Bound states of a waveguide link with two leads

· · A · · · · · ·
· · B C D · · E ·
↑ · F G H I · J K
L M N · · O P Q ·
· R · · · S · T →

A to T are unit squares. Each arrow continues its row or column to infinity. With hard walls, bound the eigenvalues λₙ of −∇² below the continuum.

Bounds are rounded outwards (lower ones down, upper ones up). Gaps and binding energies come from the printed numbers.

The leads are 1 wide, so the continuum's edge is π² = 9.869604. Cutting off the leads and separating these pieces, with Neumann conditions on all sides that aren't entirely wall, can only lower any level that lies below the edge:

piece | size | hard on | levels/π²
A, E | 1×1 | left, right, top | too high: 1 + (1/2)² = 5/4
BF | 1×2 | left | (1/2)² + 0 = 1/4; (1/2)² + (1/2)² = 1/2; too high: (1/2)² + 1 = 5/4
CDGH | 2×2 | bottom, top | 0 + (1/2)² = 1/4; (1/2)² + (1/2)² = 1/2; too high: 0 + 1 = 1
I | 1×1 | right, top | (1/2)² + (1/2)² = 1/2; too high: (1/2)² + (3/2)² = 5/2
JK | 2×1 | left, right | (1/2)² + 0 = 1/4; too high: 1 + 0 = 1
LMN, OPQ | 3×1 | left, right | (1/3)² + 0 = 1/9; (2/3)² + 0 = 4/9; too high: 1 + 0 = 1
R, S | 1×1 | left, right, bottom | too high: 1 + (1/2)² = 5/4
T | 1×1 | left, bottom | (1/2)² + (1/2)² = 1/2; too high: (1/2)² + (3/2)² = 5/2

With eleven values below 1, at most eleven levels lie there. Hard walls around BCDFGH (3×2, with 13/36 and 25/36) prove at least two.

Cut each lead off. A hard wall at the cut raises the levels. A Robin wall with the coefficient κ = √(t − ε), where t is that lead's threshold, can only lower any level that lies below the energy ε. With ε at the edge, finite elements (Lehmann–Goerisch from below, Ritz from above) bracket the count:

lead kept, in widths | Robin levels ≥ | hard levels ≤ | count | time
0 | 3.341, 6.056, 6.837, 7.065, 7.802, 8.496, 8.922, 10.04 | 3.342, 6.060, 7.225, 7.703, 7.876, 9.354, 9.503, 10.18 | 7 | 0.9 s
1/2 | 3.341, 6.058, 7.064, 7.413, 7.829, 8.802, 9.062, 10.04 | 3.342, 6.059, 7.121, 7.524, 7.843, 9.130, 9.240, 10.12 | 7 | 0.8 s
3/2 | 3.341, 6.058, 7.091, 7.466, 7.834, 8.920, 9.123, 10.01 | 3.342, 6.059, 7.095, 7.473, 7.837, 8.969, 9.157, 10.09 | 7 | 0.9 s

Putting ε at each level gives the lower bounds below, and trial tails that decay at the rate κ give the upper ones. Binding is the edge minus the upper bound.

n | κ | lower | upper | binding/edge | gap/binding
1 | 2.554 | 3.34141 | 3.34143 | 66.1% | 0.00031%
2 | 1.952 | 6.05825 | 6.05837 | 38.6% | 0.0031%
3 | 1.665 | 7.09322 | 7.09342 | 28.1% | 0.0072%
4 | 1.549 | 7.46931 | 7.46958 | 24.3% | 0.011%
5 | 1.425 | 7.83572 | 7.83607 | 20.6% | 0.017%
6 | 0.9618 | 8.94379 | 8.94416 | 9.38% | 0.040%
7 | 0.8539 | 9.13966 | 9.14008 | 7.39% | 0.058%

So exactly seven levels lie below the edge. The maps give the trial probabilities in percent (uncertified), with the sign of ψ, or ± where both signs matter.

n = 1, with under 1% in the leads:
 ·  · <1  ·  ·  ·  ·  ·  ·
 ·  · 12 28  9  ·  · <1  ·
 ·  · 12 28 10 <1  · <1 <1
<1 <1  1  ·  · <1 <1 <1  ·
 · <1  ·  ·  · <1  · <1  ·

n = 2, with under 1% in the leads:
  ·   ·  −1   ·   ·   ·   ·   ·   ·
  ·   · −17  ±7 +16   ·   ·  <1   ·
  ·   · −19  ±8 +25  +3   ·  <1  <1
 <1  −1  −2   ·   ·  +1  <1  <1   ·
  ·  <1   ·   ·   ·  <1   ·  <1   ·

n = 3, with 1% in the leads:
  ·   ·  <1   ·   ·   ·   ·   ·   ·
  ·   ·  <1  <1  <1   ·   ·  +2   ·
  ·   ·  <1  <1  <1  +1   · +26  +4
 <1  <1  <1   ·   ·  +6 +11 +39   ·
  ·  <1   ·   ·   ·  +1   ·  +9   ·

n = 4, with 3% in the leads:
  ·   ·  <1   ·   ·   ·   ·   ·   ·
  ·   ·  −2  −1  <1   ·   ·  <1   ·
  ·   ·  +3  <1  +1  +1   ·  <1  <1
+15 +49 +15   ·   ·  +1  <1  <1   ·
  ·  +9   ·   ·   ·  <1   ·  <1   ·

n = 5, with under 1% in the leads:
  ·   ·  <1   ·   ·   ·   ·   ·   ·
  ·   ·  +1  −1  −1   ·   ·  −1   ·
  ·   ·  +1  ±1  ±2 +16   ·  −7  −2
 −1  −2  <1   ·   · +47  +8  −3   ·
  ·  <1   ·   ·   ·  +5   ·  −1   ·

n = 6, with 11% in the leads:
  ·   ·  <1   ·   ·   ·   ·   ·   ·
  ·   ·  <1  <1  <1   ·   ·  +7   ·
  ·   ·  +1  <1  <1  +1   · +31  +9
 <1  <1  <1   ·   ·  +1  −2 −13   ·
  ·  <1   ·   ·   ·  <1   · −24   ·

n = 7, with 7% in the leads:
  ·   ·  −4   ·   ·   ·   ·   ·   ·
  ·   · −15 −11  −1   ·   ·  <1   ·
  ·   · +22  +6  +2  <1   ·  <1  <1
−11  ±5 +13   ·   ·  −1  <1  <1   ·
  ·  −1   ·   ·   ·  <1   ·  +1   ·